A Landau-level droplet of nine spin-polarized fermions at L = 68 with inverse-square repulsion: bounds from smaller clusters

Nine spin-polarized fermions in the plane are restricted to one Landau level, with orbitals of angular momentum 0, 1, 2, … and total angular momentum L = 68, which leaves 4,206 states. A pair of relative angular momentum m (odd) has the energy V_m = 1/m, which is 1/r² in the lowest level, scaled. Bound the least interaction energy E.

Bounds are rounded outwards (lower ones down, upper ones up), the certificate's constant down, and the first term of each S(x) up. Gaps come from the printed numbers.

The energy is Σ V_m n_m, where n_m ≥ 0 is the mean number of pairs with that m, so conditions on the n_m bound it from below. The m of the 36 pairs sum to 9/2 times the part of L that isn't in the centre of mass, so Σ m n_m ≤ 9·68/2 = 306, a mean m ≤ 17/2. The optimum, on the convex hull of V_m, is n₇ = 9 and n₉ = 27, with V₇ = 1/7 and V₉ = 1/9, so E ≥ 9·(1/7) + 27·(1/9) → 4.28.

The guiding-centre structure factor at wave number √x is a mean square. Averaged over directions, that says S(x) = 4.5 exp(x/2) + Σ n_m L_m(x) ≥ 0, with Laguerre's L_m. With the first term rounded up, that optimum has S(0.4) ≈ 5.5 + 9·(−0.458) + 27·(−0.492) ≈ −11.9. Imposing it at 19 points up to x = 5 gives 7.03, at n₃ ≈ 14.78, n₅ ≈ 3.76, n₁₁ ≈ 11.73, n₁₉ ≈ 3.24 and n₂₁ ≈ 2.49 (rounded afterwards). The rounded certificate is V_m ≥ 0.4407 − 0.02023 m + 0.3257 L_m(0.4) + 0.05288 L_m(0.5) + 0.06685 L_m(1.2) for m = 1, 3, …, 67, so E ≥ 36·0.4407 − 0.02023·306 − 0.3257·5.5 − 0.05288·5.78 − 0.06685·8.2 ≥ 7.02. The unrounded certificate, which isn't printed, proves the stronger 7.03.

Clusters give another bound. Let e_k(M) be the least energy of k particles with angular momentum M. Any k of the nine have the same energy per pair as the whole, and a mean internal M ≤ 68(k − 1)/8, so the lower convex hull of e_k over all M ≤ 68 bounds that energy. Only M near the mean are listed, but the hull also takes in the others, bounded by diagonalization or by the hull for k − 1.
k = 3, mean M ≤ 17: for M = 12 to 22, e₃ ≥ 0.55, 0.55, 0.5452, 0.4305, 0.4305, 0.4269, 0.3541, 0.3541, 0.3525, 0.3007, 0.3007. The hull rests on M = 15 and 18, so E ≥ (36/3)·[(1/3)·0.4305 + (2/3)·0.3541] ≥ 4.55.
k = 4, mean M ≤ 51/2: for M = 21 to 30, e₄ ≥ 1.1829, 1.026, 1.026, 1.0003, 0.9858, 0.8515, 0.8515, 0.836, 0.8281, 0.7266. The hull rests on M = 22 and 26, so E ≥ (36/6)·[(1/8)·1.026 + (7/8)·0.8515] ≥ 5.23.

From above, the best single configuration, in the orbitals 0, 5, 6, 7, 8, 9, 10, 11, 12, has n₁, n₃, …, n₁₅ ≈ 4.87, 6.02, 5.27, 3.56, 2.66, 2.80, 2.96, 2.93 and, from all its unrounded n_m, E ≤ 9.68. Diagonalization gives 3.41, 8.40, 4.70, 3.40, 3.17, 3.07, 2.66, 2.21 and E ≤ 8.88.
bound | largest matrix | E ≥ | gap/8.88 | time
pairs | 1 | 4.28 | 52% | –
pairs and S(x) | 1 | 7.03 | 21% | 60 ms
k = 3 | 40 | 4.55 | 49% | 10 ms
k = 4 | 297 | 5.23 | 41% | 70 ms

For L = 65 to 70, the best of these methods, rerun at each L, put E in [7.38, 9.34], [7.22, 9.20], [7.12, 9.20], [7.03, 8.88], [6.94, 8.73], [6.85, 8.63].